Moment hierarchy for a Kitaev-type model in a field on the simplex-decorated hyperoctagon lattice, K = (−1, −1), h = 0.6

Spins 1/2 with Pauli matrices σ = (X, Y, Z) sit on the infinite hyperoctagon lattice with every site replaced by a fully connected group of sites, one for each of its bonds. Its 3D cell has twelve sites (A1 to A12), and A12(0,0,−1) is A12 shifted by (0,0,−1) cells. Each cell's 18 bonds form two symmetry classes:
class 1, K₁ = −1: x-bonds A1–A9, A2–A5, A6–A7, A8–A10; y-bonds A1–A11, A2–A3, A4–A7, A10–A12; z-bonds A3–A5, A4–A6, A8–A12, A9–A11 (making triangles)
class 2, K₂ = −1: x-bonds A3–A4, A11–A12(0,0,−1); y-bonds A5–A8, A6–A9(0,−1,0); z-bonds A1–A2, A7–A10(1,0,0) (making dimers)
H = Σ K σᵞᵢσᵞⱼ − h Σ (Xᵢ + Yᵢ + Zᵢ) counts each bond once, with h = 0.6. Here γ is the bond's own axis. Bound the ground-state energy per site, e.

Bounds and proved ranges are rounded outwards (lower ends down, upper ends up), and the levels in the term-by-term sum down. Gaps and percentages come from the printed numbers.

Let k₁, k₂ be the means of ⟨σᵞσᵞ⟩ over each class and m that of ⟨X + Y + Z⟩ over the sites. Then e = −k₁ − 0.5 k₂ − 0.6 m. A symmetry that permutes the bonds' axes permutes X, Y and Z with them, by a rotation that includes time reversal if the permutation is odd. One bond is diagonal in Bell states, with levels 1, 1, −1, −1. X + Y + Z is ±√3. Term by term, e ≥ −(3/2) × 1 − 1.0393 = −2.5393.

Any state bounds e from above. These repeat a unit along the given cell vectors, perhaps with commuting or disjoint gates on top, so that interval arithmetic can evaluate them on the infinite lattice.
optimized unit | repeated by | e ≤
twelve unentangled spins | (1,0,0) (0,1,0) (0,0,1) | −1.5392
twelve spins with 18 commuting gates exp(−iθSᶻSᶻ), one a bond, in local axes | (1,0,0) (0,1,0) (0,0,1) | −1.6268
one 15-site and one 9-site cluster | (1,1,2) (1,0,0) (0,1,0) | −1.6173
one 12-site cluster joined by three 4-site gates | (1,0,0) (0,1,0) (0,0,1) | −1.6318

The matrix ⟨P†Q⟩ over any list of operators is positive semidefinite in every state. A ground state averaged over symmetries keeps its energy, so entries can be equated under translations and 24 point operations. Optimizing over the remaining entries, or moments, is a semidefinite program, whose dual certificate is verified in interval arithmetic. The list is centred on A1, with 1 included, and reach is the sum of an operator's sites' distances from the centre, in bonds. For example, with A1, A9, A11, A2 as sites 0 to 3, the matrix's real part includes
P \ Q | X₀ | X₁ | iY₀ | iY₀Z₃ | iZ₀Y₂
X₀ | 1 | k₁ | −⟨Z₀⟩ | −k₂ | k₁
X₁ | k₁ | 1 | 0 | 0 | 0
iY₀ | −⟨Z₀⟩ | 0 | 1 | ⟨Z₀⟩ | 0
iY₀Z₃ | −k₂ | 0 | ⟨Z₀⟩ | 1 | 0
iZ₀Y₂ | k₁ | 0 | 0 | 0 | 1

rung | operators added (how many) | moments | e ≥ | relative gap to −1.6318 | uncertified k₁, k₂, m | seconds
1 | X, Y, Z to reach 1 (12); H's own bond strings to reach 1 (3) | 31 | −1.6463 | 0.89% | 0.45, 0.47, 1.60 | <0.1
2 | X, Y, Z to reach 3 (42); H's own bond strings to reach 4 (9) | 198 | −1.6411 | 0.57% | 0.44, 0.46, 1.61 | 0.1
3 | other Pauli strings on bonds to reach 2 (32) | 537 | −1.6338 | 0.12% | 0.43, 0.45, 1.63 | 0.3
4 | products of spins two steps apart to reach 2 (54) | 1137 | −1.6328 | 0.061% | 0.43, 0.45, 1.64 | 2
5 | other Pauli strings on bonds to reach 4 (72); three-spin products to reach 2 (81) | 2752 | −1.6324 | 0.037% | 0.43, 0.44, 1.64 | 17
Three-spin products live on connected triples.

Starting from rung 4's −1.6328, each group of operators is either dropped or extended by one shell, and the extensions' gains were used to choose rung 5:
operators | e ≥ if dropped | next reach (how many) | moments | e ≥ if extended
X, Y, Z | −1.6343 | 4 (66) | 1764 | −1.6327
H's own bond strings | −1.6330 | 5 (15) | 1284 | −1.6327
other Pauli strings on bonds | −1.6372 | 3 (64) | 1801 | −1.6325
products of spins two steps apart | −1.6338 | 3 (72) | 1380 | −1.6327
three-spin products | absent | 2 (81) | 1760 | −1.6325

Rung 5 raises the −2.5393 found by hand to −1.6324, with a separate certificate that isn't printed. So −1.6324 ≤ e ≤ −1.6318. Diagonalizing 12 sites with periods (1,0,0) (0,1,0) (0,0,1) gives an uncertified −1.6323. Minimizing and maximizing a mean under rung 4 and e ≤ −1.6318 bounds it too.
symmetry-averaged mean | rung 5, uncertified | best trial state | proved range
k₁ | 0.426 | 0.425 | 0.409 to 0.445
k₂ | 0.445 | 0.443 | 0.411 to 0.480
m | 1.640 | 1.642 | 1.617 to 1.656

At other values of h, rung 4 and a state with commuting gates, its repeating unit and angles chosen afresh for each row, give these bounds, beside the rung's uncertified means:
h | e ≥ | e ≤ | relative gap | k₁ | k₂ | m
0 | −0.8450 | −0.7234 | 17% | 0.52 | 0.65 | 0.00
0.2 | −1.0119 | −0.9799 | 3.3% | 0.47 | 0.54 | 1.35
0.4 | −1.3106 | −1.2988 | 0.91% | 0.44 | 0.47 | 1.57
0.8 | −1.9636 | −1.9601 | 0.18% | 0.42 | 0.43 | 1.67
1 | −2.2990 | −2.2967 | 0.10% | 0.41 | 0.42 | 1.68
1.4 | −2.9772 | −2.9760 | 0.040% | 0.39 | 0.40 | 1.70